Frustrating spins 1/2 on an 8-site fragment of the face-centred cubic lattice

All 8 sites have spin s = 1/2. H = Σ J Sᵢ·Sⱼ over 14 bonds:
J = 1 on 1–2, 1–4, 2–3, 2–5, 2–6, 4–5, 4–6, 4–7, 6–8, 7–8
J = x on 1–5, 2–4, 3–6, 4–8
As x rises from 0, bound the first point x* at which the ground state's total spin changes.

Bounds are rounded outwards (lower ones down, upper ones up), and the intercepts and slopes of the states' lines are rounded up. Percentages come from the printed bounds.

Write H = A + xB. For x ≤ 0, Lieb–Mattis applies to the sublattices {1,3,5,6,7} and {2,4,8}, of spins 5×1/2 = 5/2 and 3×1/2 = 3/2, so S = 1. Let E be the lowest energy with S = 1, and F that of the other 4 sectors. Certified diagonalization (<0.1 s) gives, at x = 0:
S | multiplets | energy ≥ | slope ⟨B⟩ ≤
0 | 14 | −3.392 | 0.374
1 | 28 | −3.855 | 0.875
2 | 20 | −2.671 | 0.773
3 | 7 | −0.506 | 0.863
4 | 1 | 2.499 | 1.001

Split B into solvable pieces, with S(…) summing spins:
  S₄·S(2,8) ≥ −(1/2)×(1 + 1) = −1
  S₁·S₅ ≥ −(1/2)×(1/2 + 1) = −0.75
  S₃·S₆ ≥ −(1/2)×(1/2 + 1) = −0.75
So B ≥ −1 − 0.75 − 0.75 = −2.5. By Weyl, F ≥ −3.392 − 2.5x while E's state at x = 0 gives E ≤ −3.854 + 0.875x, so x* ≥ 0.462/3.375 ≥ 0.136.

E and F are concave, so they lie above their chords and below their states' lines ⟨A⟩ + x⟨B⟩. The spin holds while one of E's lines is under F's chords, and has changed once one of F's lines is under E's chords. A coarse scan first finds the spin changed at x = 1, so start there.
x = 1: E ≥ −3.091 with line −3.635 + 0.545x, and F ≥ −3.459 (S = 0) with line −2.097 − 1.36x.
  −3.854 + 0.875x minus F's chord is −0.462 at 0 and 0.48 at 1, so x* ≥ 1×0.462/0.942 ≥ 0.49.
  −2.097 − 1.36x minus E's chord is 1.758 at 0 and −0.366 at 1, so x* ≤ 1×1.758/2.124 ≤ 0.83.
x = 0.7: E ≥ −3.285 with line −3.79 + 0.724x, and F ≥ −3.24 (S = 0) with line −3.295 + 0.08x.
  [0, 0.7] is safe: at worst, at 0.7, −3.283 < −3.240.
  −3.79 + 0.724x minus F's chord is −0.0432 at 0.7 and 0.393 at 1, so x* ≥ 0.7 + 0.3×0.0432/0.4362 ≥ 0.729.
  −3.295 + 0.08x minus E's chord is 0.046 at 0.7 and −0.124 at 1, so x* ≤ 0.7 + 0.3×0.046/0.17 ≤ 0.782.
x = 0.8: E ≥ −3.214 with line −3.756 + 0.679x, and F ≥ −3.234 (S = 0) with line −3.268 + 0.045x.
  −3.756 + 0.679x minus F's chord is −0.0407 at 0.7 and 0.0212 at 0.8, so x* ≥ 0.7 + 0.1×0.0407/0.0619 ≥ 0.7657.
  −3.268 + 0.045x minus E's chord is 0.0485 at 0.7 and −0.018 at 0.8, so x* ≤ 0.7 + 0.1×0.0485/0.0665 ≤ 0.7730.
x = 0.77: E ≥ −3.2345 with line −3.7682 + 0.6932x, and F ≥ −3.235 (S = 0) with line −3.2771 + 0.0548x.
  −3.7682 + 0.6932x minus F's chord is −0.04296 at 0.7 and 0.000564 at 0.77, so x* ≥ 0.7 + 0.07×0.04296/0.043524 ≥ 0.7690.
  −3.2771 + 0.0548x minus E's chord is 0.04626 at 0.7 and −0.000404 at 0.77, so x* ≤ 0.7 + 0.07×0.04626/0.046664 ≤ 0.7694.

So 0.7690 ≤ x* ≤ 0.7694. The width is 0.052% of the lower end, and Weyl's bound reached 18% of that end. To first order in x, S = 0 would cross at (−3.392 + 3.855)/(0.875 − 0.374) ≈ 0.924. Classical spins start to cant near 0.565. Further diagonalization finds a ground state with S = 0 at x = 0.771, 1, 1.5, 2, 3, 5 and 10.